Ising chain, with J₁, J₂, J₃, J₄, K, L and h

An infinite chain has spins σ = ±1. The energy is the sum over i of w = J₁σᵢ₋₁σᵢ + J₂σᵢ₋₂σᵢ + J₃σᵢ₋₃σᵢ + J₄σᵢ₋₄σᵢ + Kσᵢ₋₂σᵢ₋₁σᵢ + Lσᵢ₋₄σᵢ₋₃σᵢ₋₁σᵢ − hσᵢ. Bound the least energy per site, E₀, over all sequences, for (J₁, J₂, J₃, J₄, K, L, h) = (−6, 6, 5, 5, 1, −4, 15) and (−1, −2, −1, 2, 1, 1, 1).

A sequence is a walk v → v′ on 16 states, the last four symbols, and w(x) is the cost of appending x. For any function u, u(v′) − u(v) telescopes, so E₀ ≥ min [w + u(v′) − u(v)] over all steps. Any cycle's mean cost is an upper bound, and the best u reaches the minimum mean cycle.

For (−6, 6, 5, 5, 1, −4, 15), no step is cheaper than appending + to −−−+, so E₀ ≥ −6 − 6 − 5 − 5 − 1 − 4 − 15 = −42. Let fₖ(v) = min [w + fₖ₋₁(v′)], with f₀ = 0, be the least cost of k steps from v.

v | w(+) | w(−) | f₁ | f₂ | f₃ | f₄ | f₅ | f₆
++++ | −8 | 8 | −8 | −16 | −24 | −32 | −62 | −90
+++− | 10 | −10 | −10 | −12 | −34 | −70 | −98 | −108
++−+ | −22 | 22 | −22 | −32 | −42 | −50 | −58 | −66
++−− | 0 | 0 | 0 | −24 | −60 | −88 | −98 | −106
+−++ | −10 | 10 | −10 | −20 | −28 | −36 | −44 | −70
+−+− | −8 | 8 | −8 | −32 | −42 | −62 | −72 | −80
+−−+ | −24 | 24 | −24 | −52 | −62 | −70 | −78 | −86
+−−− | −18 | 18 | −18 | −60 | −88 | −98 | −106 | −114
−+++ | −10 | 10 | −10 | −18 | −26 | −34 | −60 | −88
−++− | −8 | 8 | −8 | −30 | −40 | −52 | −80 | −90
−+−+ | −24 | 24 | −24 | −34 | −44 | −52 | −60 | −68
−+−− | −18 | 18 | −18 | −42 | −70 | −80 | −88 | −96
−−++ | −28 | 28 | −28 | −38 | −46 | −54 | −62 | −88
−−+− | −10 | 10 | −10 | −34 | −44 | −60 | −70 | −78
−−−+ | −42 | 42 | −42 | −70 | −80 | −88 | −96 | −104
−−−− | −20 | 20 | −20 | −62 | −90 | −100 | −108 | −116

Cutting the walk into free pieces of k steps gives E₀ ≥ min fₖ/k = −42, −35, −30, −25, −108/5, −58/3. Karp's algorithm finds the cycle (+++−−−), which gives E₀ ≤ −44/3, leaving gaps of 79%, 59%, 44%, 30%, 20%, 13%. Gaps are relative to the full range of the energy per site, from the minimum to the maximum mean cycle, 104/3. Take u = min [fₖ + (44/3)k] over k = 0 to 6. Then no excess Δ = w + u(v′) − u(v) + 44/3 is negative:

v | u | Δ(+) | Δ(−)
++++ | −2 | 20/3 | 0
+++− | −74/3 | 42 | 0
++−+ | −22/3 | 0 | 122/3
++−− | −88/3 | 64/3 | 0
+−++ | 0 | 14/3 | 18
+−+− | −10/3 | 2/3 | 0
+−−+ | −68/3 | 0 | 170/3
+−−− | −44 | 0 | 92/3
−+++ | 0 | 8/3 | 0
−++− | −20/3 | 6 | 0
−+−+ | −28/3 | 0 | 134/3
−+−− | −26 | 0 | 44/3
−−++ | −40/3 | 0 | 148/3
−−+− | −14/3 | 0 | 10/3
−−−+ | −122/3 | 0 | 278/3
−−−− | −46 | 0 | 104/3

Δ vanishes along +−−− → −−−+ → −−++ → −+++ → +++− → ++−− → +−−−, which repeats (+++−−−), so E₀ = (J₁ − J₂ − 3J₃ − J₄ + 3L)/3 = −44/3. No other cycle ties. A cheapest fault, …(+++−−−) ++++−−− (+++−−−)…, pays 8/3 on −+++ → ++++. Now vary J₂ alone. As E₀ is concave, certificates at the crossings and limits (not shown) prove the whole table.

a ground state | E₀ | range
(+) | J₂ − 14 | J₂ ≤ 1/2
(++++−−−) | (−94 − J₂)/7 | 1/2 ≤ J₂ ≤ 4
(+++−−−) | (−38 − J₂)/3 | 4 ≤ J₂ ≤ 22
(+++−−) | (−34 − 3J₂)/5 | 22 ≤ J₂ ≤ 79/2
(++−−) | 9 − J₂ | J₂ ≥ 79/2

For (−1, −2, −1, 2, 1, 1, 1), no step is cheaper than appending − to +−−−, so E₀ ≥ −1 − 2 − 1 − 2 − 1 − 1 + 1 = −7.

v | w(+) | w(−) | f₁ | f₂ | f₃ | f₄ | f₅ | f₆ | f₇ | f₈ | f₉ | f₁₀ | f₁₁
++++ | −1 | 1 | −1 | −2 | −3 | −6 | −9 | −12 | −15 | −16 | −17 | −22 | −23
+++− | −3 | 3 | −3 | −4 | −7 | −10 | −13 | −16 | −17 | −18 | −23 | −24 | −29
++−+ | 1 | −1 | −1 | −2 | −7 | −10 | −13 | −14 | −15 | −20 | −21 | −26 | −27
++−− | 3 | −3 | −3 | −10 | −11 | −12 | −13 | −20 | −21 | −26 | −27 | −28 | −29
+−++ | −1 | 1 | −1 | −8 | −9 | −10 | −11 | −14 | −17 | −20 | −23 | −24 | −25
+−+− | 1 | −1 | −1 | −4 | −9 | −12 | −13 | −14 | −19 | −20 | −25 | −26 | −27
+−−+ | 1 | −1 | −1 | −6 | −11 | −12 | −19 | −20 | −21 | −22 | −25 | −28 | −31
+−−− | 7 | −7 | −7 | −8 | −9 | −10 | −17 | −18 | −23 | −24 | −25 | −26 | −29
−+++ | −7 | 7 | −7 | −8 | −9 | −10 | −13 | −16 | −19 | −22 | −23 | −24 | −29
−++− | −5 | 5 | −5 | −6 | −7 | −12 | −15 | −18 | −19 | −20 | −25 | −26 | −31
−+−+ | −5 | 5 | −5 | −6 | −13 | −14 | −15 | −16 | −19 | −22 | −25 | −28 | −29
−+−− | 1 | −1 | −1 | −8 | −9 | −10 | −11 | −18 | −19 | −24 | −25 | −26 | −27
−−++ | −3 | 3 | −3 | −10 | −11 | −12 | −13 | −16 | −19 | −22 | −25 | −26 | −27
−−+− | −5 | 5 | −5 | −10 | −11 | −18 | −19 | −20 | −21 | −24 | −27 | −30 | −33
−−−+ | −1 | 1 | −1 | −4 | −11 | −12 | −17 | −18 | −19 | −20 | −23 | −26 | −29
−−−− | 1 | −1 | −1 | −2 | −3 | −10 | −11 | −16 | −17 | −18 | −19 | −22 | −25

So E₀ ≥ min fₖ/k = −7, −5, −13/3, −9/2, −19/5, −10/3, −23/7, −13/4, −3, −3, −3. Karp's algorithm finds the cycle (++++−+−−−−+−), which gives E₀ ≤ −7/3, leaving gaps of 88%, 50%, 38%, 41%, 28%, 19%, 18%, 17%, 13%, 13%, 13%. Gaps are relative to the full range, 16/3. Take u = min [fₖ + (7/3)k] over k = 0 to 11. Then no excess Δ = w + u(v′) − u(v) + 7/3 is negative:

v | u | Δ(+) | Δ(−)
++++ | 0 | 4/3 | 0
+++− | −10/3 | 0 | 4/3
++−+ | −8/3 | 8/3 | 0
++−− | −22/3 | 16/3 | 0
+−++ | −10/3 | 0 | 4/3
+−+− | −4 | 4/3 | 0
+−−+ | −22/3 | 16/3 | 0
+−−− | −20/3 | 32/3 | 0
−+++ | −14/3 | 0 | 32/3
−++− | −16/3 | 0 | 16/3
−+−+ | −6 | 0 | 28/3
−+−− | −16/3 | 4/3 | 0
−−++ | −16/3 | 0 | 16/3
−−+− | −26/3 | 0 | 32/3
−−−+ | −16/3 | 4/3 | 0
−−−− | −2 | 0 | 4/3

Δ vanishes along −−+− → −+−+ → +−++ → −+++ → ++++ → +++− → ++−+ → +−+− → −+−− → +−−− → −−−− → −−−+ → −−+−, which repeats (++++−+−−−−+−), so E₀ = (J₂ − J₄ − 3L)/3 = −7/3. No other cycle ties. A cheapest fault, …(++++−+−−−−+−) ++++−+−−+− (++++−+−−−−+−)…, pays 4/3 on −+−− → +−−+. Now vary J₂ alone.

a ground state | E₀ | range
(+) | 1 + J₂ | J₂ ≤ −4
(++++−+−−−−+−) | (J₂ − 5)/3 | −4 ≤ J₂ ≤ −1
(++++−−−−) | −2 | −1 ≤ J₂ ≤ 1
(++−) | (−5 − J₂)/3 | 1 ≤ J₂ ≤ 4
(++−−) | 1 − J₂ | J₂ ≥ 4